A parabolic quantum dot with Dresselhaus coupling and an exchange field

An electron in the continuum plane has H = ½π² + ½r² + (1/3)(σ_xπ_x − σ_yπ_y) − 0.1σ_z, with π = p, Pauli matrices σ and ħ = m = e = 1. Enclose E, the lowest level with J = L_z − σ_z/2 = −1/2.

Bounds, including intermediate ones, are rounded outwards (lower ones down, upper ones up). Relative gaps and percentages come from the printed numbers.

With n₊ and n₋ circular quanta, L_z = n₊ − n₋ and the energy is 1 + n₊ + n₋ − 0.1σ_z. The coupling raises n₊ while turning ↓ to ↑, with the squared element (1/9)(n₊ + 1), and raises n₋ while turning ↑ to ↓, with (1/9)(n₋ + 1). The sector is a chain with energies aᵢ and bonds bᵢ from i to i + 1:
i | n₊, n₋, spin | aᵢ | bᵢ²
0 | 0, 0, ↑ | 0.9 | 1/9
1 | 0, 1, ↓ | 2.1 | 1/9
2 | 1, 1, ↑ | 2.9 | 2/9
3 | 1, 2, ↓ | 4.1 | 2/9
4 | 2, 2, ↑ | 4.9 | 1/3
5 | 2, 3, ↓ | 6.1 | 1/3
6 | 3, 3, ↑ | 6.9 | 4/9

Read as a gauge field, the coupling costs 1/9, and the diamagnetic inequality gives H ≥ 1 − 1/9 − 0.1 = 71/90.

Cutting the chain gives upper bounds. For lower bounds, Cauchy–Schwarz trades each bond b of the tail for shifts −w and −b²/w of its two sites. If the tail then stays above ε, there are at most as many levels below ε as negative pivots dᵢ = aᵢ − ε − bᵢ²/dᵢ₊₁.

Keep 3 sites, with w alternating between 0.069 and 0.056 from b₂ on. Site 3 becomes 4.1 − 0.056 − (2/9)/0.069 ≥ 0.82338, and site 4 becomes 4.9 − 0.069 − (2/9)/0.056 ≥ 0.86274. Every two sites these rise by 0.39 and 0.016. At ε = 0.81003:
  d₂ = 2.08997 − 0.069 ≈ 2.02097
  d₁ = 1.28997 − (1/9)/2.02097 ≈ 1.2349909
  d₀ = 0.08997 − (1/9)/1.2349909 ≈ 0.00000083
With no negative pivots, E ≥ 0.81003. The plain cut at ε = 0.81016 has
  d₂ = 2.08984
  d₁ = 1.28984 − (1/9)/2.08984 ≈ 1.236673
  d₀ = 0.08984 − (1/9)/1.236673 ≈ −0.0000068
With one negative pivot, E ≤ 0.81016.

Keep 5 sites, with w alternating between 0.064 and 0.056 from b₄ on. Site 5 becomes 6.1 − 0.056 − (1/3)/0.064 ≥ 0.835666666, and site 6 becomes 6.9 − 0.064 − (1/3)/0.056 ≥ 0.883619047. Every two sites these rise by 0.26 and 0.016. At ε = 0.810031325:
  d₄ = 4.089968675 − 0.064 ≈ 4.02596868
  d₃ = 3.289968675 − (2/9)/4.02596868 ≈ 3.234771469
  d₂ = 2.089968675 − (2/9)/3.234771469 ≈ 2.0212707084
  d₁ = 1.289968675 − (1/9)/2.0212707084 ≈ 1.23499775465
  d₀ = 0.089968675 − (1/9)/1.23499775465 ≈ 0.00000000041
With no negative pivots, E ≥ 0.810031325. The plain cut at ε = 0.810031360 has
  d₄ = 4.08996864
  d₃ = 3.28996864 − (2/9)/4.08997 ≈ 3.2356352
  d₂ = 2.08996864 − (2/9)/3.2356352 ≈ 2.02128901
  d₁ = 1.28996864 − (1/9)/2.02128901 ≈ 1.2349982174
  d₀ = 0.08996864 − (1/9)/1.2349982174 ≈ −0.00000000088
With one negative pivot, E ≤ 0.810031360.

In exact arithmetic, with gaps relative to the oscillator energy 1:
sites | first w | lower | upper | relative gap | seconds
1 | 0.09 | 0.809 | 0.901 | 0.092 | 0.04
2 | 0.056 | 0.8099 | 0.8137 | 0.0038 | 0.04
3 | 0.069 | 0.81003 | 0.81016 | 1.3e-4 | 0.04
4 | 0.056 | 0.8100312 | 0.8100335 | 2.3e-6 | 0.04
5 | 0.064 | 0.810031325 | 0.810031360 | 3.5e-8 | 0.04

The eigenstate's weights on sites 0 to 4 are about 0.9303, 0.0678, 0.0018, 3.9e-5 and 5.4e-7 (uncertified). They give ⟨σ_z⟩ ≈ 0.864. Second-order perturbation theory from site 0 gives 0.9 − (1/9)/1.2 ≈ 0.80741, which is below the best lower bound by 0.26% of 1.

The lowest level at six values of J:
J | without the coupling | lower | upper
3/2 | 2.1 | 1.87215 | 1.87216
1/2 | 1.1 | 0.97273 | 0.97274
−1/2 | 0.9 | 0.81003 | 0.81004
−3/2 | 1.9 | 1.73104 | 1.73105
−5/2 | 2.9 | 2.65976 | 2.65977
−7/2 | 3.9 | 3.59430 | 3.59431
Of these, J = −1/2 is the lowest. Any other J has n₊ ≥ 2 or n₋ ≥ 4, so its quanta carry at least 2. Completing squares with a share 0.25 of that energy absorbs the coupling, and leaves at least 1 + 0.75·2 + min(0.1 − (1/9)/0.25, −0.1 − (1/9)/0.25) ≥ 1.955, so J = −1/2 is the ground state.